Bosons with frustrated hopping on the kagome bilayer at filling 2/3

Each site of the infinite kagome bilayer (one layer directly above the other) holds any number of bosons, n = b†b. A site has 4 in-plane bonds and 1 interlayer bond.
H = Σ_in-plane K_ij + Σ_interlayer K_ij + Σ u_i, with K_ij = b_i†b_j + h.c. and u = 8n(n − 1).
Bound e, the lowest energy per site at mean density ⟨n⟩ = 2/3.

Bounds and percentage ranges are rounded outwards (lower ends down, upper ends up). Gaps and other percentages come from the printed numbers.

Anderson's bound writes H as a sum of overlapping cluster Hamiltonians h, each at least its lowest level. A chemical potential handles the density: replacing u by v = u − 0.2n shifts e by −2/15. Each h conserves N = Σ n, so small N can be diagonalized (levels at or near the minimum are rounded down, to certified floors). For the tail of large N, h is bounded by a sum of one-site floors, since ±K_ij ≤ n_i + n_j.
An in-plane bond has h = K₁₂ + 0.2(v₁ + v₂). On |0, 2⟩, |1, 1⟩, |2, 0⟩ it is [3.12, √2, 0; √2, −0.08, √2; 0, √2, 3.12]. For N = 0…2 the lowest levels are 0, −1.04, −1.0413. For whole n the floor is 1.6n² − 2.64n ≥ 2n − 3.04 on each end, so h ≥ 2N − 6.08, which is at least −0.08 from N = 3 on.
An interlayer bond has the same h as an in-plane bond.
So e ≥ 2/15 + 2 × (−1.0413) + 1/2 × (−1.0413) ≥ −2.470.

For the star of bonds around a site, let h be 0.55u + 0.06n at the centre, plus the mean of 0.36u + 0.48n + 2K over its 4 in-plane neighbours, plus 0.09u + 0.12n + 0.5K for its interlayer neighbour. For N = 0…8 the lowest levels are 0, −1.028, −1.424, −1.603, −1.6063, −1.422, −0.978, −0.094, 1.067. For whole n the floor is 4.4n² − 6.84n ≥ n − 3.44 on the centre, 0.72n² − 1.1n ≥ n − 1.38 on each of 4 tips and 0.72n² − 1.1n ≥ n − 1.38 on one tip, so h ≥ N − 10.34, which is at least −1.34 from N = 9 on. The stars add up to H with u replaced by u + 0.66n, so e ≥ −0.44 − 1.6063 ≥ −2.047.

Trial states bound e from above. The best Gutzwiller product of one-site states that was found has probabilities P(0), P(1), … ≈ 0.349, 0.636, 0.015, <0.001, … with |⟨b⟩| = 0.61; its phases are optimized over a 6-site cell. From its unrounded amplitudes, on-site energy 0.245 and hopping −1.121 give e ≤ −0.876. Products of clusters of 2 sites, holding all the interlayer bonds, give −0.911. Those of 3 sites, holding 1/2 of the in-plane bonds, give −0.913.

In the table, a cluster's bonds first have equal weights within a class, each with its share of its ends. Then each u, n and bond gets its own weight. The chemical potential is optimized for every entry. Sectors up to the listed N (lower for a row's smaller clusters) are certified one by one. A star's rim is the bonds among its tips. Gaps from the reweighted bounds to −0.913 are relative to T = 1.15, the size of the hopping energy in the cluster product.
clusters | sites | N ≤ | states in the largest sector | e ≥ (equal) | e ≥ (reweighted) | gap | seconds
bonds | 2, 2 | 24 | 25 | −2.468 | −2.468 | 135% | 0.2
pairs of adjacent bonds of one class + interlayer bonds | 3, 2 | 5 | 21 | −2.410 | −2.403 | 130% | 0.07
triangles + interlayer bonds | 3, 2 | 5 | 21 | −1.335 | −1.312 | 35% | 0.06
4-rings | 4 | 7 | 120 | −2.259 | −2.259 | 117% | 0.05
stars | 6 | 9 | 2002 | −2.050 | −2.047 | 99% | 4
stars with their rims | 6 | 9 | 2002 | −1.225 | −1.172 | 23% | 4

Once averaged over the lattice's symmetries, a state has the same ⟨n⟩, ⟨u⟩ and ⟨K⟩ throughout each class, and reweighting exploits that. The optimum of the equally weighted stars with their rims has these uncertified averages:
part | averages | its best share of the class's u or K
α: 1 site of degree 5 | ⟨n⟩ = 0.60, ⟨u⟩ = 0.168 | 0.42
β: 4 sites of degree 2 | ⟨n⟩ = 0.74, ⟨u⟩ = 0.244 | 0.41
γ: 1 site of degree 1 | ⟨n⟩ = 0.53, ⟨u⟩ = 0.170 | 0.17
4 in-plane bonds α–β | ⟨K⟩ = −0.34 | 0.71
1 interlayer bond α–γ | ⟨K⟩ = −1.02 | 1.00
2 in-plane bonds β–β | ⟨K⟩ = −0.71 | 0.29
After reweighting, ⟨u⟩ = 0.235 on sites, ⟨K⟩ = −0.46 on in-plane bonds and ⟨K⟩ = −0.97 on interlayer bonds. Leaving the weights of n, of u or of the bonds unoptimized gives −1.199, −1.186 or −1.199. With all weights free, also making equivalent sites agree on every P(n) up to n = 4 adds nothing visible. At the reweighted optimum (−1.172) the 6-site cluster has N = 4, and P(n) ≈ 0.348, 0.638, 0.014, <0.001, … on a site of degree 5, against 0.348, 0.637, 0.015, <0.001, … in the cluster product. Thus −1.172 ≤ e ≤ −0.913, and the Gutzwiller bound is too high by 3.2% to 26% of T.

With the hopping scaled by s, using reweighted stars with their rims:
s | e ≥ | Gutzwiller e ≤ | its largest |⟨b⟩|
1/4 | −0.240 | −0.177 | 0.50
1/2 | −0.520 | −0.380 | 0.54
3/4 | −0.833 | −0.612 | 0.57
5/4 | −1.540 (limited by the tail) | −1.172 | 0.65
3/2 | −1.945 (limited by the tail) | −1.499 | 0.67
2 | −2.977 (limited by the tail) | −2.226 | 0.72
As e is concave in s, the true hopping energy at s = 1 is at least (−2.977 + 0.913)/1 = −2.064 and at most (−0.913 + 0.24)/0.75 < −0.897.